A particle in a convex heptagon

The vertices are A(1, 0), B(7, 0), C(8, 1), D(6, 5), E(4, 5), F(0, 4) and G(0, 1). Bound the lowest eigenvalue λ of the continuum −∇² with hard walls.

Bounds are rounded outwards (lower ones down, upper ones up), and mean energies are rounded up. Gaps and errors come from the printed bounds.

Each side has a linear function d that vanishes on it, and a point's distance from it is d/|∇d|.

side | function | length | value at (4, 2) | length/distance
AB | d₁ = y | 6 | 2 | 3
BC | d₂ = y + 7 − x | √2 | 5 | 2/5
CD | d₃ = 17 − 2x − y | 2√5 | 7 | 10/7
DE | d₄ = 5 − y | 2 | 3 | 2/3
EF | d₅ = x + 16 − 4y | √17 | 12 | 17/12
FG | d₆ = x | 3 | 4 | 3/4
GA | d₇ = x + y − 1 | √2 | 5 | 2/5

The area is S = 33, the perimeter P = 22.424, and the last column adds up to Q = 8.0619. As d₁ + d₄ = 5, the inradius is R ≤ 5/(1 + 1) ≤ 2.500. With j = 2.4048255… the first zero of J₀, the classical inequalities for convex regions give:

name | inequality | bound
Hersch | λ ≥ (π/2R)² | 0.3947
Makai | λ ≥ (πP/4S)² | 0.2848
Faber–Krahn | λ ≥ πj²/S | 0.5505
Pólya–Szegő | λ ≤ j²Q/2S | 0.7065
Pólya | λ ≤ (πP/2S)² | 1.140

Next, |∇ψ|² = (∂yψ)² + (∂xψ)². The longest chords in these directions are 5×(0, 1) (between E and (4, 0)) and 8×(1, 0) (between G and C). On a chord t×v, the squared derivative along v costs at least π²/t², so λ ≥ π²(1/25 + 1/64) ≥ 0.5489.

Barta's bound is the infimum of −∇²φ/φ for a positive φ. With φ = d₁^0.7 d₂^0.4 d₃^0.9 d₄^0.2 d₅^0.8 d₆^0.7 d₇^0.4 that ratio is

0.21/d₁² + 0.48/d₂² + 0.45/d₃² + 0.16/d₄² + 2.72/d₅² + 0.21/d₆² + 0.48/d₇² − 0.56/(d₁d₂) + 1.26/(d₁d₃) + 0.28/(d₁d₄) + 4.48/(d₁d₅) − 0.56/(d₁d₇) − 0.72/(d₂d₃) + 0.16/(d₂d₄) + 3.2/(d₂d₅) + 0.56/(d₂d₆) − 0.36/(d₃d₄) − 2.88/(d₃d₅) + 2.52/(d₃d₆) + 2.16/(d₃d₇) − 1.28/(d₄d₅) + 0.16/(d₄d₇) − 1.12/(d₅d₆) + 1.92/(d₅d₇) − 0.56/(d₆d₇).

Exact Bernstein coefficients on 25 triangles show it to be at least 0.467. At (3.8, 2.6), where d = (2.6, 5.8, 6.8, 2.4, 9.4, 3.8, 5.4), it is 0.4684. This bound is below Faber–Krahn's.

Crouzeix–Raviart elements prove λ₂ ≥ 1.23, so Temple's bound is mean − variance/(1.23 − mean). The trial states are d₁d₂d₃d₄d₅d₆d₇ times a polynomial. The mean energy and variance below belong to the polynomial that is best for Temple, and Rayleigh's upper bound has its own.

degree | terms | mean | variance | Temple | Rayleigh | gap/Rayleigh | time
0 | 1 | 0.6864 | 0.19173 | 0.3336 | 0.6864 | 51% | 7 ms
1 | 3 | 0.7140 | 0.18463 | 0.3561 | 0.6709 | 47% | 7 ms
2 | 6 | 0.70505 | 0.17253 | 0.3763 | 0.6499 | 42% | 9 ms
4 | 15 | 0.6941 | 0.14782 | 0.4182 | 0.6388 | 35% | 10 ms
6 | 28 | 0.6773 | 0.1241 | 0.4527 | 0.6354 | 29% | 20 ms
8 | 45 | 0.6671 | 0.10594 | 0.4788 | 0.6342 | 25% | 40 ms

Lehmann–Goerisch with 836 quintic finite-element functions gives 0.6330594 ≤ λ ≤ 0.6330601. Measured from the latter, Temple's error at degree 8 is about 140 times Rayleigh's. At E, with 166.0°, ψ grows as r^1.08, but these polynomials as r².